Is there a complete gap above band 2 of a rectangular lattice with plane group p2gg?

An atom in the infinite continuum has H = −∇² + V with

V = −3 cos x cos y + 3 sin x sin 2y.

The coordinates are the phases bᵢ·r of the cell's reciprocal basis, so ∇² = ∂x² + 0.5∂y², with energies in units of ħ²b₁²/2m. Reciprocal vectors G = (h, j) have integer entries, and |G|² = h² + 0.5j². Bound Δ = min E₃(k) − max E₂(k), over the whole Brillouin zone of the primitive cell.

Bounds are rounded outwards (lower ones down, upper ones up), and squared distances are rounded up. Percentages and bounds on Δ come from the printed numbers, unless marked “before rounding” or “by slope”.

Term by term V ≥ −(3×1 + 3×1) = −6, and subdividing the cell proves V ≥ v = −3.76. Treated as separate oscillators (uncertified), the wells give no gap above band 2, to the digits shown.

well at (in units of π) | per primitive cell | V | curvatures κ | quanta √(2κ) | lowest level
(0.72, 0.79) | 4 | −3.75 | 2.66, 6.34 | 2.31, 3.56 | −0.82

Symmetry and time reversal leave 1/4 of the zone, a quadrilateral with corners Γ = (0, 0), Y = (0, 1/2), X = (1/2, 0) and S = (1/2, 1/2), where |k|² ≤ 3/8. Plane waves up to a cutoff give upper bounds. On the rest H(k) ≥ d(G) = (|G| − |k|max)² − 3.76. If every d exceeds −0.7, subtracting Σ V|G⟩⟨G|V/(d + 0.7) over them (Schur) gives a lower matrix, whose levels below −0.7 are lower bounds at every k. Where a coarse search puts the edges, the two matrices give:

G² up to | waves | least d | E₂ at Γ | E₃ at Γ
2 | 11 | (√3 − 0.612)² − 3.76 ≈ −2.5 | ≤ −1.037, no lower bound | ≤ −0.321, no lower bound
5.5 | 27 | (√6 − 0.612)² − 3.76 ≈ −0.4 | [−5.434, −1.332] | [−2.755, −0.823]
11 | 51 | (√12 − 0.612)² − 3.76 ≈ 4.4 | [−1.470, −1.449] | [−0.885, −0.851]
22 | 101 | (√24 − 0.612)² − 3.76 ≈ 14.6 | [−1.457546, −1.457493] | [−0.86529, −0.86518]

With 101 waves, the symmetry points and corners show that Δ ≤ −0.865 + 1.458 = 0.593:

k | levels for V = 0 | lower bands, roughly | E₂ | E₃
Γ | 0, 1/2 (×2) | −1.53 | [−1.458, −1.457] | [−0.866, −0.865]
Y | 1/8 (×2), 9/8 (×6) | −1.50 | [−1.499, −1.497] | [−0.795, −0.794]
X | 1/4 (×2), 3/4 (×4) | −1.49 | [−1.493, −1.492] | [−0.808, −0.807]
S | 3/8 (×4) | −1.49 | [−1.493, −1.492] | [−0.810, −0.809]

In between, use that H(k) − |k|² is affine in k. Cut the domain into six cells and freeze the two lowest states of each centre. Their top Ritz value is at least E₂ and convex in k, so the corners prove E₂ ≤ −1.419:

corners | top Ritz value there
Γ, (0, 1/4), (1/4, 1/4) | −1.430, −1.457, −1.441
Γ, (1/4, 0), (1/4, 1/4) | −1.421, −1.454, −1.451
(0, 1/4), Y, (1/4, 1/4) | −1.459, −1.475, −1.440
(1/4, 0), X, (1/4, 1/4) | −1.455, −1.457, −1.449
(1/4, 1/4), Y, S | −1.460, −1.428, −1.419
(1/4, 1/4), X, S | −1.445, −1.448, −1.448

For E₃, cut the domain afresh, and in each cell add to the lower matrix a large multiple of the projector on the centre's two lowest states. That has rank two, so the least eigenvalue μ is still at most E₃. For any point c, μ − |k − c|² is concave in k, so its least value at the corners bounds the whole cell. With rounded entries this gives E₃ ≥ −0.905:

corners | μ there | c | squared distance to c | least difference
Γ, Y, (1/4, 1/4) | −0.894, −0.826, −0.846 | (0.03, 0.11) | 0.007, 0.077, 0.059 | −0.905
Γ, (1/4, 0), (1/4, 1/4) | −0.877, −0.856, −0.849 | (0.09, 0.09) | 0.013, 0.030, 0.039 | −0.890
(1/4, 0), X, (1/4, 1/4) | −0.855, −0.831, −0.851 | (0.33, 0.11) | 0.013, 0.035, 0.017 | −0.868
(1/4, 1/4), Y, (1/4, 1/2) | −0.850, −0.816, −0.811 | (0.17, 0.33) | 0.010, 0.044, 0.021 | −0.860
(1/4, 1/4), (1/4, 1/2), S | −0.846, −0.812, −0.834 | (0.36, 0.36) | 0.019, 0.022, 0.030 | −0.865
(1/4, 1/4), X, S | −0.847, −0.841, −0.843 | (0.43, 0.25) | 0.033, 0.037, 0.037 | −0.880

Conversely, E₂ ≥ −1.457546 at Γ and E₃ ≤ −0.86518 there too, so Δ ≤ 0.592366. The slack is the distance to that, as a share of its size. Now bisect the worst cell repeatedly, each half keeping its parent's bound if that is better. Here the corner values and distances aren't rounded. For comparison, the last column uses only that √(E + 3.76) has slope at most 1 in k, with at least as many cells.

cells | max E₂ ≤ | min E₃ ≥ | Δ ≥ | slack | time | Δ ≥, by slope
2 + 2 | −1.320 | −1.002 | 0.318 | 46% | 16 ms | −1.636
6 + 6 | −1.419 | −0.902 | 0.517 | 13% | 62 ms | −0.632
24 + 24 | −1.4541 | −0.8655 | 0.5886 | 0.64% | 0.3 s | −0.028
100 + 100 | −1.45749 | −0.86529 | 0.59220 | 0.028% | 1.4 s | 0.300

So 0.59220 ≤ Δ ≤ 0.592366, and the gap is complete. Before rounding, the cutoff's uncertainty in the two levels behind the upper bound makes up nearly all of this interval. Discarding the cells whose bounds rule them out puts the maximum within 0.097 of Γ and the minimum within 0.063 of Γ, up to symmetry.

The same proof at other depths gives:

V scaled by | max E₂ | min E₃ | Δ
0.25 | [0.218, 0.220] | [0.390, 0.391] | [0.170, 0.173]
0.5 | [−0.284, −0.283] | [0.092, 0.093] | [0.375, 0.377]
0.75 | [−0.852, −0.851] | [−0.342, −0.341] | [0.509, 0.511]
1 | [−1.457546, −1.45749] | [−0.86529, −0.86518] | [0.59220, 0.592366]